A gap by homotopy, when a simple bound is too crude: 6 electrons in 5 orbitals of the molecule O=CS with its C–H4 bond stretched to 1.85 Å

The molecule CH₂OS (SMILES O=CS), with its C–H4 bond stretched from 1.10 to 1.85 Å. Bond lengths in Å: C–S 1.76. We keep 6 electrons in 5 localized RHF/def2-SVP orbitals, and freeze the other 26. Filled in the mean field: 1 = σ(C–S), 2 = σ(C–H4), 3 = p(S). Empty: 4 = σ*(C–S), 5 = σ*(C–H4).
H = Σ h_pq E_pq + ½ Σ (pq|rs) (E_pq E_rs − δ_qr E_ps), where E_pq = a†_p↑ a_q↑ + a†_p↓ a_q↓. It is defined by these rounded integrals, in millihartree, with h_pq = h_qp and (pq|rs) = (qp|rs) = (rs|pq). Any others are small, and are set to zero.
h11 = −2938, h22 = −2104, h33 = −2106, h44 = −1992, h55 = −1789, h12 = −84, h14 = −114, h15 = 11, h24 = −94, h25 = −288, h45 = −68
(11|11) = 654, (11|22) = 344, (11|33) = 400, (11|44) = 539, (11|55) = 358, (22|22) = 495, (22|33) = 225, (22|44) = 319, (22|55) = 478, (33|33) = 455, (33|44) = 385, (33|55) = 223, (44|44) = 499, (44|55) = 339, (55|55) = 503
(12|12) = 21, (13|13) = 30, (14|14) = 124, (15|15) = 21, (23|23) = 2, (24|24) = 18, (25|25) = 151, (34|34) = 21, (35|35) = 1, (45|45) = 24
(11|12) = −1, (11|14) = 68, (11|15) = −24, (11|24) = 37, (11|25) = 107, (11|45) = −12, (22|12) = 37, (22|14) = 69, (22|15) = 34, (22|24) = −19, (22|25) = 8, (22|45) = 8, (33|12) = −17, (33|14) = −53, (33|15) = −19, (33|24) = 34, (33|25) = 42, (33|45) = 6, (44|12) = −1, (44|14) = 50, (44|15) = −18, (44|24) = 28, (44|25) = 97, (44|45) = −16, (55|12) = 30, (55|14) = 86, (55|15) = 27, (55|24) = −22, (55|25) = 18, (55|45) = −7
(12|14) = 24, (12|15) = 18, (12|24) = 2, (12|25) = 19, (12|45) = 7, (13|23) = −3, (13|34) = −17, (13|35) = −2, (14|15) = 7, (14|24) = −11, (14|25) = 43, (14|45) = −19, (15|24) = 2, (15|25) = 2, (15|45) = 12, (23|34) = 5, (23|35) = 1, (24|25) = 16, (24|45) = 10, (25|45) = −26, (34|35) = 2

The aim is a proved window on the lowest singlet level of one symmetry, starting from an operator below H whose levels can be written down. The exact low levels and their states were computed first, by diagonalization. No proof relies on them, but they were used to pose the problem, and help to choose the symmetry, where to start, which bounds to try or keep and when to stop. A ket such as |2u20d⟩ is the normalized, spin-adapted configuration with those occupations n1, n2, …, where u and d are single electrons that raise and lower the running spin by ½ (Condon–Shortley phases, creators in orbital order). Numbers are shown rounded, so 0.00 need not be exactly zero, and bounds are rounded outwards. Any number whose inputs aren't all shown comes from unrounded values, and a list of the lowest or largest may stop within a tie.

Setting up
Every term of H conserves the parity of n3. E₁ ≤ E₂ ≤ … are the levels of H on the 30 singlet configurations of 6 electrons with n3 even.
Measure energies from ⟨22200|H|22200⟩ = 2h11 + 2h22 + 2h33 + (11|11) + (22|22) + (33|33) + 4(11|22) + 4(11|33) + 4(22|33) − 2(12|12) − 2(13|13) − 2(23|23) = −2·2938 − 2·2104 − 2·2106 + 654 + 495 + 455 + 4·344 + 4·400 + 4·225 − 2·21 − 2·30 − 2·2 = −8922. The mean field of |22200⟩, F_pq = h_pq + Σ_r n_r [(pq|rr) − ½(pr|rq)], has F11 = −847, F22 = −494, F33 = −433, F44 = 331, F55 = 156, F12 = −79 and F45 = −89, with the rest at most 1 in size.
The lowest diagonal energies:
  |22200⟩ at 0
  ⟨2u20d|H|2u20d⟩ = F55 − F22 − (22|55) + 2(25|25) = 156 + 494 − 478 + 2·151 = 474 (σ(C–H4) → σ*(C–H4))
  ⟨2u2d0|H|2u2d0⟩ = F44 − F22 − (22|44) + 2(24|24) = 331 + 494 − 319 + 2·18 = 542 (σ(C–H4) → σ*(C–S))
  ⟨u220d|H|u220d⟩ = F55 − F11 − (11|55) + 2(15|15) = 156 + 847 − 358 + 2·21 = 687 (σ(C–S) → σ*(C–H4))
  |20202⟩ at 688

A trial state for E₁
Let ψ be the normalized lowest state in a trial space of selected configurations, with the mean μ (an upper bound), the residual r = (H − μ)ψ and the variance σ² = |r|². Select |22200⟩. Then μ = 0.0 and σ² = 47300. Adding a configuration f, with residual r and Δ = H_ff − μ, should lower μ by the second-order gain √(Δ²/4 + r²) − Δ/2 ≈ r²/Δ. Each addition cancels its share of σ², but brings new residuals.
Candidates to add:
  |20202⟩ (σ(C–H4)² → σ*(C–H4)²): r = 151, Δ = 688, gain 32, share 48%
  |uu2dd⟩ (σ(C–S) σ(C–H4) → σ*(C–S) σ*(C–H4)): r = −71, Δ = 1243, gain 4.0, share 11%
  |ud2ud⟩: r = −45, Δ = 1019, gain 2.0, share 4%
  |02220⟩ (σ(C–S)² → σ*(C–S)²): r = 124, Δ = 1601, gain 9.5, share 32.5%
Add |20202⟩ and |02220⟩, the best two of these for μ. Then μ = −40.66 and σ² = 9510. If the first level is E and the second is at least β > μ, then ⟨(H − E)(H − β)⟩ ≥ 0 gives Temple's bound E ≥ μ − σ²/(β − μ), whose last term is the loss.

Dropping every square
For any occupations ν, put ρ_pp = n_p − ν_p and, for p < q, ρ_pq = E_pq + E_qp. With a and b running over these pairs, H = c + Σ u_a ρ_a + W, where W = ½ Σ (a|b) ρ_a ρ_b and u_pq = h_pq + Σ_r [ν_r (pq|rr) − ½(pr|rq)]. Any part of W with a positive definite matrix is a sum of squares and can be dropped, as in Onsager's argument.
Take ν from |22200⟩, so that u_pq = F_pq + ½ Σ_r (ν_r − 1)(pr|rq):
  u11 = −847 + ½(654 + 21 + 30 − 124 − 21) = −567
  u22 = −494 + ½(21 + 495 + 2 − 18 − 151) = −319.5
  u33 = −433 + ½(30 + 2 + 455 − 21 − 1) = −200.5
  u44 = 331 + ½(124 + 18 + 21 − 499 − 24) = 151
  u55 = 156 + ½(21 + 151 + 1 − 24 − 503) = −21
  u12 = −79 + ½(−1 + 37 − 3 + 11 − 2) = −58
  u45 = −89 + ½(7 + 16 + 2 + 16 + 7) = −65
  u14 = −3.5, u15 = −7.5, u24 = 4, u25 = −1.5
There W has the mean ½ Σ (pq|pq)⟨ρ_pq²⟩ = 124 + 21 + 18 + 151 + 21 + 1 = 336, so c = −336. The matrix (a|b) is positive definite, by an exact check, so W ≥ 0. That leaves the one-electron operator 1838 + Σ u_pq E_pq. Rotating the orbitals within each symmetry to diagonalize u turns its diagonal into −580.0, −306.6, −200.5, 172.8 and −42.7. The lowest fillings in this sector:
  22200, one singlet: 1838 − 2·580.04 − 2·306.6 − 2·200.5 = −336.3
  21201, one singlet: −336.3 + 306.6 − 42.7 = −72.4
  22002, one singlet: −336.3 + 2·200.5 − 2·42.7 = −20.7
  21210, one singlet: −336.3 + 306.6 + 172.8 = 143.1
  20202, one singlet: −336.3 + 2·306.63 − 2·42.7 = 191.6
  22011, one singlet: −336.3 + 2·200.5 + 172.8 − 42.7 = 194.8
  12201, one singlet: −336.3 + 580.0 − 42.7 = 201.0
  20211, one singlet: −336.3 + 2·306.63 + 172.8 − 42.7 = 407.1
  22020, one singlet: −336.3 + 2·200.5 + 2·172.8 = 410.3
So E₁ ≥ −337, E₂ ≥ −73, E₇ ≥ 201 and E₈ ≥ 407. With β = −73, which isn't above μ, there's no bound yet.

Putting the squares back gradually
Call that one-electron operator B. As V = H − B ≥ 0, every level of H(s) = B + sV rises with s. So start from a level of B that is high enough, and raise s, so that the level below rises towards it. A lower bound on that level there holds for all larger s, which leaves one level fewer to follow (Goerisch's and Plum's homotopy).
The eigenvalues θ₁ ≤ θ₂ ≤ … of H in a trial space of selected configurations (Ritz values) bound the levels from above. Their unit vectors φ_k, with the largest coefficient positive, have residuals r_k = (H − θ_k)φ_k outside that space. Lehmann's bound is Temple's for m states at once. If level m + 1 is at least β > θ_m, then levels 1 to m are at least the eigenvalues, in order, of the matrix L_kl = θ_k δ_kl − r_k·r_l/√((β − θ_k)(β − θ_l)). For every s, select the 26 configurations with at most three electrons moved from |22200⟩. Each bound is L's top eigenvalue. At each stage, scan all the remaining s up to 1, in steps of 0.02, and take the one with the highest bound plus 15s, which favours long steps. The rows show that s, up to two others near it and the one nearest the estimate. The homotopy was run from each of B's levels 3 to 8, in each of two trial spaces. The run below was picked, among those of at most four stages that raise s at least twice, for a wide gap at a low cost.
At s = 0, θ₇ = 201 belongs to 0.92|u220d⟩ + 0.31|u22d0⟩ + …, in which ⟨V⟩ = 493. So it should reach β = 407 near s = 206/493 = 0.42. From the scan:
  s = 0.18: θ₇ = 342.4, L77 = 342.4 − 177/64.6 = 339.7, level 7 ≥ 339
  s = 0.24: θ₇ = 391.5, L77 = 391.5 − 322/15.5 = 370.7, level 7 ≥ 370
  s = 0.26: θ₇ = 407.9, too far
  s = 0.42: θ₇ = 538.7, too far
Take s = 0.24, so E₇ ≥ 370.
At s = 0.24, θ₆ = 315 belongs to 0.90|u220d⟩ + 0.29|u22d0⟩ + …, in which ⟨V⟩ = 455. So it should reach β = 370 near s = 0.24 + 55/455 = 0.36. From the scan:
  s = 0.24: θ₆ = 314.6, L66 = 314.61 − 30.5/55.4 = 314.1, level 6 ≥ 314
  s = 0.3: θ₆ = 341.7, L66 = 341.66 − 60.7/28.3 = 339.5, the other entries lift the top eigenvalue to 340.2, level 6 ≥ 340
  s = 0.34: θ₆ = 359.5, L66 = 359.5 − 90.9/10.5 = 350.8, the other entries lift the top eigenvalue to 355.1, level 6 ≥ 355
  s = 0.36: θ₆ = 368.4, L66 = 368.373 − 110.4/1.627 = 300.5, the other entries lift the top eigenvalue to 350.6, level 6 ≥ 350
Take s = 0.34, so E₆ ≥ 355.
At s = 0.34, θ₅ = 332 belongs to 0.83|20202⟩ + 0.39|202ud⟩ + …, in which ⟨V⟩ = 420. So it should reach β = 355 near s = 0.34 + 23/420 = 0.395. From the scan:
  s = 0.34: θ₅ = 331.8, L55 = 331.8 − 941/23.2 = 291.2, the other entries lift the top eigenvalue to 295.6, level 5 ≥ 295
  s = 0.36: θ₅ = 340.2, L55 = 340.18 − 1046.7/14.82 = 269.6, the other entries lift the top eigenvalue to 304.1, level 5 ≥ 304
  s = 0.4: θ₅ = 357.5, too far
Take s = 0.36, so E₅ ≥ 304. There θ₄ = 323.5 leaves no room for another step, but the same matrix gives E₄ ≥ 286. There θ₃ = 286.1 leaves no room for another step, but the same matrix gives E₃ ≥ 269.
At s = 0.36, θ₂ = 101 belongs to 0.89|2u20d⟩ + 0.37|2u2d0⟩ + …, in which ⟨V⟩ = 469. So it should reach β = 269 near s = 0.36 + 168/469 = 0.72. From the scan:
  s = 0.68: θ₂ = 247.6, L22 = 247.6 − 4.06/21.4 = 247.4, level 2 ≥ 247
  s = 0.72: θ₂ = 265.6, L22 = 265.615 − 4.72/3.385 = 264.2, level 2 ≥ 264
  s = 0.76: θ₂ = 283.5, too far
Take s = 0.72, so E₂ ≥ 264.

Closing the window on E₁
With β = 264, E₁ ≥ −40.66 − 9510/305 = −71.9. From here, aim for a window of at most 2 on E₁.

Improving the trial state for E₁
The largest |r| are 50 on |202ud⟩, 49 on |uu2dd⟩ and 36 on |00222⟩. Totals above each cut:
  above 30: four configurations, gain 6.2, share 78%
  above 10: 10 configurations, gain 7.5, share 96%
  above 5: 15 configurations, gain 7.8, share 99.4%
  above 2: 19 configurations, gain 7.9, share 99.96%
This step's goal is to bring the window on E₁ below 1.8. Of the cuts on |r| that were tried (30, 20, 10 and 5), take the highest that meets the goal. Add all above 10, and then any whose new residuals are above it, which takes the trial space from three to 15 configurations. Then μ = −47.80 and σ² = 231. So E₁ ≥ −47.80 − 231/312 = −48.55.

Result
So E₁ lies in [−48.55, −47.8], a window of 0.75. Diagonalization gives E₁ = −48.037 and E₂ = 389 (computed).

A second case: 6 electrons in 5 orbitals of the molecule O=CS with its C–H4 bond stretched to 2.25 Å

The molecule CH₂OS (SMILES O=CS), with its C–H4 bond stretched from 1.10 to 2.25 Å. Bond lengths in Å: O–C 1.19; C–S 1.76. We keep 6 electrons in 5 delocalized RHF/def2-SVP orbitals, named by their main parts, and freeze the other 26. Filled in the mean field: 1 = σ(C–S), 2 = p(S), 3 = σ(C–H4). Empty: 4 = σ*(C–S) − σ*(O–C–H4), 5 = σ*(C–S) + σ*(O–C–H4).
Now H has these integrals:
h11 = −2890, h22 = −2091, h33 = −1908, h44 = −1795, h55 = −1888, h13 = 77, h14 = −48, h15 = −106, h34 = −319, h35 = 21, h45 = −120
(11|11) = 639, (11|22) = 388, (11|33) = 338, (11|44) = 367, (11|55) = 519, (22|22) = 456, (22|33) = 223, (22|44) = 242, (22|55) = 363, (33|33) = 414, (33|44) = 404, (33|55) = 310, (44|44) = 423, (44|55) = 342, (55|55) = 493
(12|12) = 27, (13|13) = 38, (14|14) = 46, (15|15) = 97, (23|23) = 4, (24|24) = 5, (25|25) = 17, (34|34) = 139, (35|35) = 30, (45|45) = 44
(11|13) = −36, (11|14) = 23, (11|15) = 81, (11|34) = 123, (11|35) = −16, (11|45) = 43, (22|13) = −43, (22|14) = −32, (22|15) = −37, (22|34) = 63, (22|35) = 25, (22|45) = 60, (33|13) = 37, (33|14) = 40, (33|15) = 37, (33|34) = −15, (33|35) = −21, (33|45) = −34, (44|13) = 35, (44|14) = 47, (44|15) = 45, (44|34) = 4, (44|35) = −20, (44|45) = −32, (55|13) = −31, (55|14) = 13, (55|15) = 66, (55|34) = 109, (55|35) = −29, (55|45) = 18
(12|23) = −7, (12|24) = −7, (12|25) = −14, (13|14) = 34, (13|15) = 11, (13|34) = −2, (13|35) = −10, (13|45) = −18, (14|15) = 39, (14|34) = 28, (14|35) = −19, (14|45) = −16, (15|34) = 22, (15|35) = −34, (15|45) = −21, (23|24) = 4, (23|25) = 6, (24|25) = 8, (34|35) = −30, (34|45) = 13, (35|45) = 25

The aim is a proved window on the lowest singlet level of one symmetry, starting from an operator below H whose levels can be written down. Again the exact levels and states were used to pose the problem, and help to choose the symmetry, where to start, which bounds to try or keep and when to stop.

Setting up
Every term of H conserves the parity of n2. E₁ ≤ E₂ ≤ … are the levels of H on the 30 singlet configurations of 6 electrons with n2 even.
Measure energies from ⟨22200|H|22200⟩ = 2h11 + 2h22 + 2h33 + (11|11) + (22|22) + (33|33) + 4(11|22) + 4(11|33) + 4(22|33) − 2(12|12) − 2(13|13) − 2(23|23) = −2·2890 − 2·2091 − 2·1908 + 639 + 456 + 414 + 4·388 + 4·338 + 4·223 − 2·27 − 2·38 − 2·4 = −8611. The mean field of |22200⟩ has F11 = −864, F22 = −444, F33 = −414, F44 = 41 and F55 = 352, with the rest at most 1 in size.
The lowest diagonal energies:
  |22200⟩ at 0
  ⟨22ud0|H|22ud0⟩ = F44 − F33 − (33|44) + 2(34|34) = 41 + 414 − 404 + 2·139 = 329
  ⟨22020|H|22020⟩ = 2F44 − 2F33 + (33|33) + (44|44) − 4(33|44) + 2(34|34) = 2·41 + 2·414 + 414 + 423 − 4·404 + 2·139 = 409
  |22u0d⟩ at 516, |u22d0⟩ at 630, |220ud⟩ at 762

A trial state for E₁
Select |22200⟩. Then μ = 0.0 and σ² = 46000.
Candidates to add:
  |22020⟩: r = 139, Δ = 409, gain 43, share 42%
  |220ud⟩: r = −42.4, Δ = 762, gain 2.4, share 4%
  |u2udd⟩: r = 71, Δ = 1137, gain 4.4, share 11%
  |02202⟩: r = 97, Δ = 1682, gain 5.6, share 20%
Add |22020⟩, |u2udd⟩ and |02202⟩, the best three of these for μ. Then μ = −50.28 and σ² = 10900.

Dropping every square
Take ν from |22200⟩, so that u_pq = F_pq + ½ Σ_r (ν_r − 1)(pr|rq):
  u11 = −864 + ½(639 + 27 + 38 − 46 − 97) = −583.5
  u22 = −444 + ½(27 + 456 + 4 − 5 − 17) = −211.5
  u33 = −414 + ½(38 + 4 + 414 − 139 − 30) = −270.5
  u44 = 41 + ½(46 + 5 + 139 − 423 − 44) = −97.5
  u55 = 352 + ½(97 + 17 + 30 − 44 − 493) = 155.5
  u13 = −1, u14 = −6, u15 = 2.5, u34 = −3, u35 = 7, u45 = 16.5
There W has the mean ½ Σ (pq|pq)⟨ρ_pq²⟩ = 46 + 97 + 5 + 17 + 139 + 30 = 334, so c = −334. The matrix (a|b) is positive definite, by an exact check, so W ≥ 0. That leaves the one-electron operator 1797 + Σ u_pq E_pq. Rotating the orbitals within each symmetry to diagonalize u turns its diagonal into −583.6, −211.5, −270.7, −98.4 and 156.7. The lowest fillings in this sector:
  22200, one singlet: 1797 − 2·583.6 − 2·211.5 − 2·270.67 = −334.5
  22110, one singlet: −334.5 + 270.67 − 98.43 = −162.3
  20220, one singlet: −334.5 + 2·211.5 − 2·98.43 = −108.4
  22020, one singlet: −334.5 + 2·270.67 − 2·98.4 = 10.0
  22101, one singlet: −334.52 + 270.67 + 156.69 = 92.8
  20211, one singlet: −334.52 + 2·211.5 − 98.43 + 156.69 = 146.7
  12210, one singlet: −334.52 + 583.59 − 98.43 = 150.6
So E₁ ≥ −335, E₂ ≥ −163, E₅ ≥ 92 and E₆ ≥ 146. With β = −163, which isn't above μ, there's no bound yet.

Putting the squares back gradually
For every s, select the 26 configurations with at most three electrons moved from |22200⟩. The homotopy was run from each of B's levels 3 to 8, in each of two trial spaces. The run below was picked, among those of at most four stages that raise s at least twice, for a wide gap at a low cost.
At s = 0, θ₅ = 93 belongs to 1.00|22u0d⟩ + 0.06|22ud0⟩ + …, in which ⟨V⟩ = 424. So it should reach β = 146 near s = 53/424 = 0.125. From the scan:
  s = 0: θ₅ = 92.8, L55 = 92.8 − 0.0000131/53.2 = 92.8, level 5 ≥ 92
  s = 0.04: θ₅ = 109.6, L55 = 109.6 − 0.00169/36.4 = 109.6, level 5 ≥ 109
  s = 0.12: θ₅ = 141.6, L55 = 141.62 − 0.361/4.38 = 141.5, level 5 ≥ 141
Take s = 0.12, so E₅ ≥ 141.
At s = 0.12, θ₄ = 58 belongs to 1.00|22020⟩ − 0.08|220ud⟩ + …, in which ⟨V⟩ = 409. So it should reach β = 141 near s = 0.12 + 83/409 = 0.32. From the scan:
  s = 0.2: θ₄ = 91.5, L44 = 91.5 − 400/49.5 = 83.4, level 4 ≥ 83
  s = 0.24: θ₄ = 123.8, L44 = 123.8 − 399/17.2 = 100.6, level 4 ≥ 100
  s = 0.28: θ₄ = 159.0, too far
  s = 0.32: θ₄ = 193.4, too far
Take s = 0.24, so E₄ ≥ 100. There θ₃ = 107.9 leaves no room for another step, but the same matrix gives E₃ ≥ 90.
At s = 0.24, θ₂ = −45 belongs to 1.00|22ud0⟩ − 0.03|22u0d⟩ + …, in which ⟨V⟩ = 479. So it should reach β = 90 near s = 0.24 + 135/479 = 0.52. From the scan:
  s = 0.5: θ₂ = 77.2, L22 = 77.2 − 11.4/12.8 = 76.3, level 2 ≥ 76
  s = 0.52: θ₂ = 86.4, L22 = 86.42 − 13.85/3.58 = 82.55, level 2 ≥ 82
  s = 0.56: θ₂ = 104.8, too far
Take s = 0.52, so E₂ ≥ 82.

Closing the window on E₁
With β = 82, E₁ ≥ −50.28 − 10900/132 = −133. From here, aim for a window of at most 5 on E₁.

Improving the trial state for E₁
The largest |r| are 51 on |022ud⟩, 42 on |u2d02⟩ and 40 on |220ud⟩. Totals above each cut:
  above 30: five configurations, gain 7.0, share 80%
  above 20: seven configurations, gain 8.1, share 93%
  above 10: 10 configurations, gain 8.5, share 97%
  above 5: 13 configurations, gain 8.8, share 99.3%
This step's goal is to bring the window on E₁ below 4.6. Of the cuts on |r| that were tried (50, 30, 20 and 10), take the highest that meets the goal. Add all above 10, and then any whose new residuals are above it, which takes the trial space from four to 16 configurations. Then μ = −59.82 and σ² = 373. So E₁ ≥ −59.82 − 373/141.8 = −62.46.

Result
So E₁ lies in [−62.46, −59.82], a window of 2.64. Diagonalization gives E₁ = −60.330 and E₂ = 300 (computed).